Lower bounds from smaller clusters, for charges (−2, +4, +1, −3) of masses (5, 3, 1, 1) in a plane

Four point charges move in a continuous plane, with H = Σ pᵢ²/2mᵢ + Σᵢ<ⱼ qᵢqⱼ/rᵢⱼ and ħ = 1. Particles 1 to 4 have charges −2, +4, +1, −3 and masses 5, 3, 1, 1. E is the bottom of the spectrum, at zero total momentum. Labels such as 12 name groups of particles. Bound E by splitting H.

Bounds are rounded outwards (lower ones down, upper ones up). Gaps, and percentages of them, come from the printed numbers.

If H is split into pieces, E is at least the sum of their ground energies. An attraction −g/r with kinetic energy νk²/2, where the momentum k is conjugate to the separation, has the ground energy −2g²/ν. An isolated pair has ν = 1/mᵢ + 1/mⱼ:
attracting pairs | g | ν | energy alone
12 | 8 | 8/15 | −240
13 | 2 | 1.2 | −20/3
24 | 12 | 4/3 | −216
34 | 3 | 2 | −9

Drop the repulsions (14, 23) and divide each particle's kinetic energy equally among its attractions. Rounded down, the pairs get ν₁₂ = 4/15; ν₁₃ = 0.6; ν₂₄ = 2/3; ν₃₄ = 1, so E ≥ −2[64/(4/15) + 4/0.6 + 144/(2/3) + 9/1] ≥ −943.4. Better, particle 1 gives all to 12; 2 gives all to 12; 3 gives 0.4 to 13 and 0.6 to 34; 4 gives all to 24. Then ν₁₂ = 8/15; ν₁₃ = 0.4; ν₂₄ = 1; ν₃₄ = 0.6, and E ≥ −2[64/(8/15) + 4/0.4 + 144/1 + 9/0.6] = −578.0.

At zero total momentum p₁ can be eliminated, and any combination Σcₙpₙ with cⱼ − cᵢ = 1 (and c₁ = 0) is conjugate to the separation of i and j. A semidefinite program picks
k₁₂ = p₂ + 0.418p₃ + 0.659p₄, ν₁₂ = 0.512
k₁₃ = 0.027p₂ + p₃ + 0.048p₄, ν₁₃ = 0.501
k₂₄ = −0.127p₂ + 0.115p₃ + 0.873p₄, ν₂₄ = 1.261
k₃₄ = 0.014p₂ − 0.865p₃ + 0.135p₄, ν₃₄ = 0.79
To three decimals, Σνk² is 0.533p₂² + 1.198p₃² + 1.199p₄² + 0.399p₂·p₃ + 0.399p₂·p₄ + 0.399p₃·p₄, and twice the kinetic energy is 0.533p₂² + 1.2p₃² + 1.2p₄² + 0.4p₂·p₃ + 0.4p₂·p₄ + 0.4p₃·p₄. Unrounded, the latter minus the former is positive semidefinite. So E ≥ −2[64/0.512 + 4/0.501 + 144/1.261 + 9/0.79] ≥ −517.2.

A triple can also keep part of a repulsion. Each takes a positive part of the kinetic form, which fixes its three ν (rounded here, with their shares of the isolated values; the rest of each is spent in triples that lack that pair). Its energy is at least inf (hφ)/φ for its Hamiltonian h and any φ > 0 (Barta). Here log φ is a polynomial of 255 terms in compactified distances, and Bernstein expansions verify the infimum. With optimized shares:
123: potential −0.64/r₁₂ − 2/r₁₃ + 1.72/r₂₃, with ν₁₂ = 0.04498 (8.4%), ν₁₃ = 0.42489 (35%), ν₂₃ = 0.35839 (27%). Its pair 13 alone would have −18.83, and the triple is above −19.08.
124: potential −7.36/r₁₂ − 11.04/r₂₄ + 6/r₁₄, with ν₁₂ = 0.4883 (92%), ν₂₄ = 1.1978 (90%), ν₁₄ = 1.0377 (86%). Its pair 12 alone would have −221.9, and the triple is above −294.96.
234: potential −0.96/r₂₄ − 3/r₃₄ + 2.28/r₂₃, with ν₂₄ = 0.1347 (10%), ν₃₄ = 1.1379 (57%), ν₂₃ = 0.6522 (49%). Its pair 34 alone would have −15.82, and the triple is above −16.07.
No attraction goes to 134. So E ≥ −19.08 − 294.96 − 16.07 ≥ −330.2.

From above, 200 correlated Gaussians give E ≤ −326.0, in ball arithmetic. Relative to that energy:
pieces | E ≥ | gap | seconds
pairs, equal shares | −943.4 | 189% | –
pairs, tuned shares | −578.0 | 77% | –
pairs, mixed momenta | −517.2 | 59% | 0.03
triples | −330.2 | 1.3% | 100
Thus −330.2 ≤ E ≤ −326.0, from the row for triples. Triples close 98% of the gap that pairs leave.

The rest is uncertified. The triples' own trial energies add up to −327.6, so up to about 62% of their gap comes from bounding them, and the rest from the splitting. With the repulsions dropped, the best triples would give about −509. In the Gaussian state the repulsion is 114 (14) and 13.8 (23), or 67% of the pairs' gap of 191.2. Each triple's mean in that state exceeds its bound. The last column is the loss, relative to |E|, of the best splitting without that triple and its copies.
triple | mean | excess, over all copies | loss without it
123 | −18.31 | 0.77 | 1.7%
124 | −293.06 | 1.90 | 45%
234 | −14.71 | 1.36 | 3.9%

The relaxations' optimal ⟨1/r⟩, beside the Gaussian state's:
pairs | coupling | pairs' optimum | triples' optimum | Gaussians
12 | −8 | 62.5 | 55 | 55.1
13 | −2 | 16.0 | 5.0 | 3.51
14 | +6 | dropped | 19 | 19.0
23 | +4 | dropped | 4.2 | 3.44
24 | −12 | 38.1 | 27 | 26.8
34 | −3 | 15.2 | 5.2 | 3.60